A strict-correlation bound on the ground state of three electrons hopping on 10 sites of a honeycomb lattice

A finite lattice model has three spin-polarized electrons, at most one per site. Along two unit vectors at 60°, the sites are A (3,0), B (1,1), C (2,1), D (4,1), E (2,2), F (3,2), G (0,3), H (1,3), J (3,3), K (1,4):

     A
  B C   D
     E F
  G H   J
     K

The Coulomb pair energy 60/r is rounded to w = 60, 35, 30, 23, 20, 17 at squared distances r² = 1, 3, 4, 7, 9, 12. A neutralizing background, −(3/10)Σ_j w_ij, gives the rounded site energies v = A −83, B −83, C −107, D −83, E −117, F −107, G −83, H −107, J −83, K −83. With n_i counting the particles on site i, the Hamiltonian is Ĥ = T + Σ v_i n_i + W, where W is the total repulsion and T hops with amplitude −t = −10 along the bonds AC, BC, CE, DF, EF, EH, FJ, GH, HK. E₀ is its lowest eigenvalue.

Bounds are rounded outwards (lower ones down, upper ones up). Gaps come from the printed numbers.

The pair energies are
   B  C  D  E  F  G  H  J  K
A 35 60 35 35 30 20 23 20 17
B    60 20 35 23 35 30 17 20
C       30 60 35 30 35 23 23
D          35 60 17 23 35 20
E             60 35 60 35 35
F                23 35 60 30
G                   60 20 35
H                      30 60
J                         35

Upper bounds. Without hopping, the best configuration (list of occupied sites) is CFH, with repulsion 35 + 35 + 35 = 105 and site energy −321, so E₀ ≤ −216. A trial vector from diagonalizing 120 states gives E₀ ≤ −252.51, with ⟨n⟩ = A 0.16, B 0.16, C 0.65, D 0.16, E 0.12, F 0.65, G 0.16, H 0.65, J 0.16, K 0.16 (rounding makes them total 3.03). Gaps are relative to the 36.51 that hopping gains.

Lower bounds. For any potential u, Ĥ = (T + Σ (v_i + u_i) n_i) + (W − Σ u_i n_i). The first part describes free fermions, and is at least the sum of its lowest filled levels, which are rounded down here. The second is classical, and is at least its minimum over the 120 configurations.
1. Take u = 0. The filled levels sum to −131.63 − 113.55 − 113.55 = −358.73. The classical minimum is 60, at AGJ (tied with BDK). So E₀ ≥ −298.73 (gap 127%).
2. Take u = −v, which leaves bare hopping. The filled levels sum to −22.37 − 14.15 − 14.15 = −50.67. The classical minimum is 105 − 321 = −216, at CFH. So E₀ ≥ −266.67 (gap 39%).
3. Take the mean field of the trial occupations, Σ_{j≠i} w_ij ⟨n_j⟩, rounded and shifted: u = (9, 9, 0, 9, 62, 0, 9, 0, 9, 9). The filled levels sum to −116.58 − 112.24 − 112.24 = −341.06. The classical minimum is 87 − 80 = 7, at AEK (tied with BEJ and DEG). So E₀ ≥ −334.06 (gap 223%).
4. Maximize over u, which is Kohn–Sham theory with the strictly correlated functional, and round: u = (0, 0, 17, 0, 33, 17, 0, 17, 0, 0). The filled levels sum to −109.40 − 101.07 − 101.07 = −311.54. The classical minimum is 87 − 33 = 54, at AEK (tied with 9 others). So E₀ ≥ −257.54 (gap 14%).

Before u is rounded, mixtures of the free ground states and of the classical minima share one density, A 0.15, B 0.15, C 0.60, D 0.15, E 0.27, F 0.60, G 0.15, H 0.60, J 0.15, K 0.15 (uncertified; rounding makes them total 2.97). The determinant of the filled levels is itself a trial state, with energy at most −250.0. The gap of 5.03 has two sources: the trial vector lies 1.65 above step 4's sum of levels and 3.38 above its classical minimum. Eight of the vector's likeliest configurations are
configuration | repulsion W | Σu | W − Σu above its minimum | probability
CFH | 35 + 35 + 35 = 105 | 51 | 0 | 0.268
AFH | 30 + 23 + 35 = 88 | 34 | 0 | 0.069
BFH | 23 + 30 + 35 = 88 | 34 | 0 | 0.069
CDH | 30 + 35 + 23 = 88 | 34 | 0 | 0.069
CFG | 35 + 30 + 23 = 88 | 34 | 0 | 0.069
CFK | 35 + 23 + 30 = 88 | 34 | 0 | 0.069
CHJ | 35 + 23 + 30 = 88 | 34 | 0 | 0.069
AFG | 30 + 20 + 23 = 73 | 17 | 2 | 0.017

Changing the hopping, with u optimized anew and each gap relative to that hopping's gain:
t | E₀ ≥, with u = 0 | E₀ ≥, best u | E₀ ≤ | gap
1 | −271.5 | −217.255 | −216.886 | 42%
3 | −274.8 | −224.24 | −222.32 | 30%
10 | −298.8 | −257.54 | −252.51 | 14%
30 | −392.3 | −358.11 | −351.14 | 5.2%
100 | −743.3 | −712.36 | −704.52 | 1.6%